A four-state model of the dipole moment μ_z of IBr, bounded by hand

IBr has a bond of 2.50 Å, with z pointing from I to Br. Take the Coulomb Hamiltonian Ĥ of 8 electrons (52 more are frozen) in 8 orbitals: 6π⁴ 7π⁴ of Hartree–Fock (RHF) in def2-TZVP (whose core potential replaces a further 28 electrons, not counted in the labels), and the span of their 4 most occupied MP2 natural virtuals. A is the dipole moment μ_z, Σqz over all charges q, about the centre of nuclear charge (in D).

Keep only the RHF determinant Φ and the normalized parts 7π² → 3δ² of ĤΦ, 6π² → 4δ² of ĤΦ and 6π 7π → 4δ² of ĤΦ. In that order, rounding defines a finite model. With rows separated by semicolons, the energy above Φ's, in 0.01 Eh, is
H = [0, 11, 13, 12; 11, 129, 0, 0; 13, 0, 178, −7; 12, 0, −7, 184],
and A = −0.914 + 0.1B, with
B = [0, 0, 0, 0; 0, 51, 0, 0; 0, 0, −53, 76; 0, 0, 76, −103].
Enclose ⟨B⟩ in the lowest eigenvector ψ of H, whose eigenvalue is E₀. Bounds are rounded outwards.

The bounds on s² and 2sΔ, and the second proof's energy U, are rounded up before they are used. Widths and the percentage come from the printed numbers.

Without its first row and column, H has Gershgorin discs that start at 129, 178 − 7 = 171 and 184 − 7 = 177. By interlacing, its second eigenvalue is at least β = 129. The discs of B give −179 ≤ B ≤ 51. A trial vector with mean energy U and variance σ² is within an angle of ψ whose sine s obeys s² ≤ σ²/(σ² + (β − U)²). If B has mean b and variance Δ² in it, splitting ψ along and across it gives b − 2sΔ − s²(b + 179) ≤ ⟨B⟩ ≤ b + 2sΔ + s²(51 − b).

Φ itself has U = b = 0, σ² = 11² + 13² + 12² = 434 and Δ² = 0. So s² ≤ 434/(434 + 129²) ≈ 0.0255, 2sΔ ≤ 0, and ⟨B⟩ lies in [−4.6, 1.4].

First-order perturbation theory gives (1, −11/129, −13/178, −12/184), and 20 times that rounds to v = (20, −2, −1, −1). Then v·v = 406, Hv = (−47, −38, 89, 63) and Bv = (0, −102, −23, 27), so U = −1016/406 ≈ −2.5025, σ² = 15543/406 − U² ≈ 32.021, b = 200/406 ≈ 0.493 and Δ² = 11662/406 − b² ≈ 28.48. So s² ≤ 32.021/(32.021 + 131.502²) ≈ 0.00185, 2sΔ ≤ 0.460, and ⟨B⟩ lies in [−0.3, 1.1].

Correcting each entry but the first by its residual over H_ii − U gives (20, −2 + 43/131.5, −1 − 86.5/180.5, −1 − 60.5/186.5), and 5 times that rounds to v = (100, −8, −7, −7). Then v·v = 10162, Hv = (−263, 68, 103, −39) and Bv = (0, −408, −161, 189), so U = −27292/10162 ≈ −2.68569, σ² = 85923/10162 − U² ≈ 1.2424, b = 3068/10162 ≈ 0.302 and Δ² = 228106/10162 − b² ≈ 22.36. So s² ≤ 1.2424/(1.2424 + 131.686²) ≈ 7.17×10⁻⁵, 2sΔ ≤ 0.0801, and ⟨B⟩ lies in [0.20, 0.39].

A second proof needs no gap. If H + λB − L is positive, its mean in ψ gives λ⟨B⟩ ≥ L − E₀ ≥ L − U, with U = −2.6856 from the last v. Each L is just under the lowest eigenvalue of H + λB, found numerically, at the best of 12 round λ of each sign. For λ = 0.2 and L = −2.6281 that matrix is [2.6281, 11, 13, 12; 11, 141.8281, 0, 0; 13, 0, 170.0281, 8.2; 12, 0, 8.2, 166.0281]. Eliminating from the last row up, exactly but shown rounded, leaves [1.76078, 11, 12.40733; 11, 141.8281, 0; 12.40733, 0, 169.62311], then [0.85322, 11; 11, 141.8281], and finally 0.85322 − 11²/141.8281 ≈ 8×10⁻⁵. All pivots are positive, so ⟨B⟩ ≥ (−2.6281 + 2.6856)/0.2 = 0.2875.

For λ = −0.2 and L = −2.7695 that matrix is [2.7695, 11, 13, 12; 11, 121.5695, 0, 0; 13, 0, 191.3695, −22.2; 12, 0, −22.2, 207.3695]. Eliminating from the last row up, exactly but shown rounded, leaves [2.07509, 11, 14.28466; 11, 121.5695, 0; 14.28466, 0, 188.99287], then [0.99541, 11; 11, 121.5695], and finally 0.99541 − 11²/121.5695 ≈ 9×10⁻⁵. All pivots are positive, so ⟨B⟩ ≤ (−2.7695 + 2.6856)/(−0.2) = 0.4195.

The second proof's interval is 1.4 times narrower than the first proof's best. Together they put ⟨B⟩ in [0.2875, 0.39], and this model's ⟨A⟩ in [−0.88525, −0.875] D. Diagonalization (uncertified) gives E₀ = −2.6927, a second eigenvalue of 129.9 against β = 129, and ⟨B⟩ = 0.352, of whose size the width is 29%. With all ¹A₁ states of these orbitals, ⟨A⟩ would be −0.92; the bounds cover neither the truncation nor the rounding.